Ising model on the kagome bilayer, with J₁, J₁′, J₂, J₃ and J₄′

The infinite kagome bilayer consists of the integer points (x, y, z) with z = 0 or 1, and x and y not both even, with metric R² = x² + xy + y² + z². Each site has a spin σ = ±1, and H = Σ J σᵢσⱼ, counting each pair once, with couplings labelled by symmetry class.

class | R² | example | pairs per site
1 | 1 | (1,0,0) to (0,1,0), Δz = 0 | 2
1′ | 1 | (1,0,0) to (1,0,1), Δz = ±1 | 1/2
2 | 2 | (0,1,0) to (1,0,1) | 2
3 | 3 | (−1,0,0) to (0,1,0) | 2
4′ | 4 | (0,1,0) to (2,1,0), a site at its midpoint | 2

Bound the ground-state energy per site, E₀, for (J₁, J₁′, J₂, J₃, J₄′) = (6, −5, 2, 3, 4), (3, 3, −2, 3, 2), (4, −3, −3, 4, 2) and (5, 5, −3, 1, 5).

With spatial averages C = ⟨σᵢσⱼ⟩, the energy per site is E = 2J₁C₁ + (1/2)J₁′C₁′ + 2J₂C₂ + 2J₃C₃ + 2J₄′C₄′. An inequality that holds in every state of a small cluster can be averaged over all the cluster's symmetry images. That makes it a linear constraint on these moments in any configuration, periodic or not. Below, a, b, c, … are the values on a cluster's sites, in order, and brackets give the classes of their pairs. Each step adds a constraint that the last optimum violates, and minimizes E again. The steps were picked from a wider search, with the final certificate known.

For (6, −5, 2, 3, 4), E = 12C₁ − (5/2)C₁′ + 4C₂ + 6C₃ + 8C₄′. Term by term, E ≥ −65/2 at the moments (C₁, C₁′, C₂, C₃, C₄′) = (−1, 1, −1, −1, −1).
On the right triangle a (1,0,0), b (0,1,0), c (2,1,0) [ab in class 1; ac in 3; bc in 4′], ⟨(a+b+c)²⟩ = 3 + 2C₁ + 2C₃ + 2C₄′ ≥ 1, as the sum is odd, so L₁ = 1 + C₁ + C₃ + C₄′ ≥ 0. It was −2 at the last optimum; now linear programming gives E ≥ −41/2 at (−1, 1, −1, 1, −1).
On the straight row a (0,1,0), b (1,1,0), c (2,1,0) [ab, bc in 1; ac in 4′], (a+b+c)² ≥ 1 gives L₂ = 1 + 2C₁ + C₄′ ≥ 0. It was −2; now E ≥ −33/2 at (−1, 1, −1, −1, 1).
On (1,−1,0), (−1,0,0), (0,1,0) [all pairs in class 3], (a+b+c)² ≥ 1 gives L₃ = 1 + 3C₃ ≥ 0. It was −2; now E ≥ −91/6 at (−1/3, 1, −1, −1/3, −1/3).
On (0,1,0), (2,1,0), (1,1,1) [ac, bc in 2; ab in 4′], (a+b+c)² ≥ 1 gives L₄ = 1 + 2C₂ + C₄′ ≥ 0. It was −4/3; now E ≥ −25/2 at (−1, 1, −1, −1/3, 1).
On a (1,0,0), b (0,1,0), c (2,1,0), d (1,2,0), e (1,1,1) [ab, cd in 1; ae, be, ce, de in 2; ac, bd in 3; ad, bc in 4′], ⟨(a+b+c+d+e)²⟩ = 5 + 4C₁ + 8C₂ + 4C₃ + 4C₄′ ≥ 1, so L₅ = 1 + C₁ + 2C₂ + C₃ + C₄′ ≥ 0. It was −4/3; now E ≥ −67/6 at (−1/3, 1, 0, −1/3, −1/3).
On (1,0,0), (0,1,0), (1,0,1) [ab in 1; ac in 1′; bc in 2], (a+b−c)² ≥ 1 gives L₆ = 1 + C₁ − C₁′ − C₂ ≥ 0. It was −1/3; now E ≥ −21/2 at (0, 1, 0, 0, −1).
The certificate is E + 21/2 = 3L₁ + 2L₂ + 3L₅ + 2L₆ + (1/2)(1 − C₁′), in which no term is negative. From above, a search of periodic cells suggests σ = −1 only at (1,0,0), (3,0,0), (0,1,0), (1,1,0), (0,3,0), (3,3,0), (1,0,1), (3,0,1), (0,1,1), (1,1,1), (0,3,1), (3,3,1), with periods (4,0,0), (0,4,0) (24-site cell). Per cell 24 of 48, 0 of 12, 24 of 48, 24 of 48 and 48 of 48 pairs are antiparallel, which matches the optimum, so E₀ = −21/2.
Relative to the ordering energy (a uniformly random configuration’s energy minus this one’s), 21/2, the gap went 210%, 95%, 57%, 44%, 19%, 6.3%, 0, and dropping one constraint reopens it to 8.7% (L₁), 33% (L₂), 19% (L₅) or 6.3% (L₆). For general couplings the multipliers are J₃ + 2J₄′ − J₁ − J₂ on L₁, 2J₄′ − 2J₃ on L₂, J₁ + J₂ + J₃ − 2J₄′ on L₅, 2J₁ + 2J₃ − 4J₄′ on L₆ and (8J₄′ − 4J₁ − J₁′ − 4J₃)/2 on (1 − C₁′). Varying J₂ alone, the proof holds for −1 ≤ J₂ ≤ 5. Above 5 the structure is beaten by σ = −1 only where 2x + y ≡ 0, 1 mod 4 (12-site cell), with moments (−1/3, 1, −1/3, 1/3, −1/3).

For (3, 3, −2, 3, 2), E = 6C₁ + (3/2)C₁′ − 4C₂ + 6C₃ + 4C₄′. With L₁ to L₆, E ≥ −65/6 at (−1/3, −1, 1, −1/3, −1/3).
On (1,0,0), (−1,1,0), (0,1,1) [ac, bc in 2; ab in 3], (a+b−c)² ≥ 1 gives L₇ = 1 − 2C₂ + C₃ ≥ 0. It was −4/3; now E ≥ −49/6 at (−1/3, −1, 1/3, −1/3, −1/3).
On the sites of L₅, ⟨(a+b+c+d−e)²⟩ = 5 + 4C₁ − 8C₂ + 4C₃ + 4C₄′ ≥ 1, so L₈ = 1 + C₁ − 2C₂ + C₃ + C₄′ ≥ 0. It was −2/3; now E ≥ −41/6 at (−1, −1, 1/3, −1/3, 1).
On a (1,0,0), b (0,1,0), c (1,1,0), d (1,0,1), e (0,1,1) [ab, ac, bc, de in 1; ad, be in 1′; ae, bd, cd, ce in 2], ⟨(a+b+c+d+e)²⟩ = 5 + 8C₁ + 4C₁′ + 8C₂ ≥ 1, so L₉ = 1 + 2C₁ + C₁′ + 2C₂ ≥ 0. It was −4/3; now E ≥ −37/6 at (0, −1, 0, −1/3, −2/3).
The certificate is E + 37/6 = (2/3)L₃ + (1/2)L₅ + (7/2)L₈ + L₉ + (1/2)(1 + C₁′). Take σ = −1 only where 6x + 2y + z ≡ 0, 2, 5, 6, 8, 11, 13, 15 mod 16 (24-site cell). Per cell 24 of 48, 12 of 12, 24 of 48, 32 of 48 and 40 of 48 pairs are antiparallel, which matches the optimum, so E₀ = −37/6.
Relative to the ordering energy, 37/6, the gap went 76%, 32%, 11%, 0, and dropping one constraint reopens it to 22% (L₃), 32% (L₈) or 11% (L₉). Dropping just L₅ costs nothing. As C₁ = −(1/4)L₅ + (1/4)L₈ + (1/2)L₉ − (1/2)(1 + C₁′), any configuration within ε of E₀ has −ε ≤ C₁ ≤ (1/2)ε.

For (4, −3, −3, 4, 2), E = 8C₁ − (3/2)C₁′ − 6C₂ + 8C₃ + 4C₄′. With L₁ to L₉, E ≥ −239/30 at (−11/15, 1/15, 1/5, −1/3, 7/15).
On a (1,0,0), b (0,1,0), c (1,1,0), d (2,1,0), e (1,2,0) [ab, ac, bc, cd, ce, de in 1; ad, be in 3; ae, bd in 4′], ⟨(a+b+c+d+e)²⟩ = 5 + 12C₁ + 4C₃ + 4C₄′ ≥ 1, so L₁₀ = 1 + 3C₁ + C₃ + C₄′ ≥ 0. It was −16/15; now E ≥ −41/6 at (0, 1, 0, −1/3, −2/3).
The certificate is E + 41/6 = (4/3)L₃ + L₆ + (5/2)L₈ + (3/2)L₁₀ + (1/2)(1 − C₁′). Take σ = −1 only where 3x + y ≡ 0, 1, 4, 7 mod 8 (24-site cell). Per cell 24 of 48, 0 of 12, 24 of 48, 32 of 48 and 40 of 48 pairs are antiparallel, which matches the optimum, so E₀ = −41/6.
Relative to the ordering energy, 41/6, the gap went 17%, 0, and dropping one constraint reopens it to 39% (L₃), 9.8% (L₆), 22% (L₈) or 17% (L₁₀). The simpler choice of σ = −1 only at (1,0,0), (0,1,0), (0,3,0), (1,0,1), (1,1,1), (1,3,1), with periods (2,0,0), (−2,4,0) (12-site cell) has moments (−1/3, −1/3, 1/3, −1/3, 1/3), so the certificate's nonzero terms are L₆ = 2/3 and 1 − C₁′ = 4/3, and it lies 2/3 + (1/2)·(4/3) = 4/3 above the lower bound.

For (5, 5, −3, 1, 5), E = 10C₁ + (5/2)C₁′ − 6C₂ + 2C₃ + 10C₄′. With L₁ to L₁₀, E ≥ −27/2 at (0, −1, 1/2, 1, −1).
On the sites of L₄, (a+b−c)² ≥ 1 gives L₁₁ = 1 − 2C₂ + C₄′ ≥ 0. It was −1; now E ≥ −25/2 at (0, −1, 0, 0, −1).
The certificate is E + 25/2 = 4L₂ + 2L₈ + L₁₁ + (5/2)(1 + C₁′) + 3(1 + C₄′). Take σ = −1 only at (1,0,0), (3,0,0), (0,1,0), (1,1,0), (0,3,0), (3,3,0), (2,1,1), (3,1,1), (1,2,1), (3,2,1), (1,3,1), (2,3,1), with periods (4,0,0), (0,4,0) (24-site cell). Per cell 24 of 48, 12 of 12, 24 of 48, 24 of 48 and 48 of 48 pairs are antiparallel, which matches the optimum, so E₀ = −25/2.
Relative to the ordering energy, 25/2, the gap went 8.0%, 0, and dropping one constraint reopens it to 8.0% (L₁₁). Dropping just L₂ or L₈ costs nothing. For general couplings the multipliers are J₁ − J₃ on L₂, 2J₃ on L₈, −J₂ − 2J₃ on L₁₁, J₁′/2 on (1 + C₁′) and J₂ + J₃ + 2J₄′ − J₁ on (1 + C₄′). Varying J₁′ alone, the proof holds for J₁′ ≥ 0. Below 0 the structure is beaten by σ = −1 only at (1,0,0), (3,0,0), (0,1,0), (1,1,0), (0,3,0), (3,3,0), (1,0,1), (3,0,1), (0,1,1), (1,1,1), (0,3,1), (3,3,1), with periods (4,0,0), (0,4,0) (24-site cell), with moments (0, 1, 0, 0, −1).

The searches whose results were kept took 0.01 s, with candidate clusters and inequalities already listed.